Diamagnetism and the Landau bound combined

(a) A particle in the plane has H = Π² + V, where Π = p − A and ħ = 2m = 1. The field curl A is B = r² + 4, and V = r⁴/2 + r²/2. Enclose its lowest energy E₀ over all angular momenta.
(b) As in (a), with V = r⁴/2 + r².
(c) As in (a), with V = r⁴/2 + 4r².

Bounds are rounded outwards (lower ones down, upper ones up). Gaps and percentages come from the rounded numbers as printed.

(a) As [Π₁, Π₂] = iB, Π² − B is a square. By the diamagnetic inequality also Π² ≥ div W − W² for any radial field W, with div W = W′ + W/r. Mixing them in shares θ and 1 − θ gives H ≥ U = V + θB + (1 − θ)(div W − W²).

θ = 1 has U = r⁴/2 + 3r²/2 + 4, and so E₀ ≥ 4.

θ = 0 with W = r has
  U = r⁴/2 + r²/2 + (2 − r²) = r⁴/2 − r²/2 + 2
  U − 15/8 = r⁴/2 − r²/2 + 1/8 = (1/2)(r² − 1/2)² ≥ 0
so E₀ ≥ 15/8 = 1.875.

θ = 9/10 with W = 4r has
  U = r⁴/2 + r²/2 + (9/10)(r² + 4) + (1/10)(8 − 16r²) = r⁴/2 − r²/5 + 22/5
  U − 219/50 = r⁴/2 − r²/5 + 1/50 = (1/2)(r² − 1/5)² ≥ 0
so E₀ ≥ 219/50 = 4.38.

Upper bound. Take A azimuthal, of size r³/4 + 2r. Radial states see the potential r⁶/16 + 3r⁴/2 + 9r²/2. The state ψ = e^(−ar²/2) has ⟨rⁿ⁺²⟩/⟨rⁿ⟩ = (n + 2)/(2a), and kinetic energy a. So ⟨H⟩ = a + 3/(8a³) + 3/a² + 9/(2a), which has a minimum near a = 2.63, and a = 5/2 gives E₀ ≤ 5/2 + 3/125 + 12/25 + 9/5 = 1201/250 = 4.804.

So 4.380 ≤ E₀ ≤ 4.804, a gap of 9.5% of ⟨Π²⟩ (4.45). Numerically (uncertified) E₀ ≈ 4.7857. On the same scale the lower bounds 4.000, 1.875 and 4.380 miss it by 18%, 65% and 9.1%, and the upper by 0.41%.

(b) θ = 1 has U = r⁴/2 + 2r² + 4, and so E₀ ≥ 4.

θ = 0 with W = 4r/3 has
  U = r⁴/2 + r² + (8/3 − 16r²/9) = r⁴/2 − 7r²/9 + 8/3
  U − 7/3 = r⁴/2 − 7r²/9 + 1/3 = (1/2)(r² − 7/9)² + 5/162 ≥ 0
so E₀ ≥ 7/3 > 2.333.

θ = 9/10 with W = 5r − r²/2 has
  U = r⁴/2 + r² + (9/10)(r² + 4) + (1/10)(−r⁴/4 + 5r³ − 25r² − 3r/2 + 10) = 19r⁴/40 + r³/2 − 3r²/5 − 3r/20 + 23/5
  U − 71/16 = 19r⁴/40 + r³/2 − 3r²/5 − 3r/20 + 13/80 = r(r − 1/2)²(19r/40 + 39/40) + (41/160)(r − 63/82)² + 59/5248 ≥ 0
so E₀ ≥ 71/16 > 4.437.

Upper bound. Take A azimuthal, of size r³/4 + 2r. Radial states see the potential r⁶/16 + 3r⁴/2 + 5r². The state ψ = e^(−ar²/2) has ⟨rⁿ⁺²⟩/⟨rⁿ⟩ = (n + 2)/(2a), and kinetic energy a. So ⟨H⟩ = a + 3/(8a³) + 3/a² + 5/a, which has a minimum near a = 2.71, and a = 8/3 gives E₀ ≤ 8/3 + 81/4096 + 27/64 + 15/8 = 61235/12288 < 4.984.

So 4.437 ≤ E₀ ≤ 4.984, a gap of 12% of ⟨Π²⟩ (4.47). Numerically (uncertified) E₀ ≈ 4.9740. On the same scale the lower bounds 4.000, 2.333 and 4.437 miss it by 22%, 59% and 12%, and the upper by 0.22%.

(c) θ = 1 has U = r⁴/2 + 5r² + 4, and so E₀ ≥ 4.

θ = 0 with W = 2r has
  U = r⁴/2 + 4r² + (4 − 4r²) = r⁴/2 + 4
  U − 4 = r⁴/2 ≥ 0
so E₀ ≥ 4.

θ = 3/4 with W = 9r/2 has
  U = r⁴/2 + 4r² + (3/4)(r² + 4) + (1/4)(9 − 81r²/4) = r⁴/2 − 5r²/16 + 21/4
  U − 26/5 = r⁴/2 − 5r²/16 + 1/20 = (1/2)(r² − 5/16)² + 3/2560 ≥ 0
so E₀ ≥ 26/5 = 5.2.

Upper bound. Take A azimuthal, of size r³/4 + 2r. Radial states see the potential r⁶/16 + 3r⁴/2 + 8r². The state ψ = e^(−ar²/2) has ⟨rⁿ⁺²⟩/⟨rⁿ⟩ = (n + 2)/(2a), and kinetic energy a. So ⟨H⟩ = a + 3/(8a³) + 3/a² + 8/a, which has a minimum near a = 3.16, and a = 3 gives E₀ ≤ 3 + 1/72 + 1/3 + 8/3 = 433/72 < 6.014.

So 5.200 ≤ E₀ ≤ 6.014, a gap of 18% of ⟨Π²⟩ (4.63). Numerically (uncertified) E₀ ≈ 6.0000. On the same scale the lower bounds 4.000, 4.000 and 5.200 miss it by 43%, 43% and 17%, and the upper by 0.30%.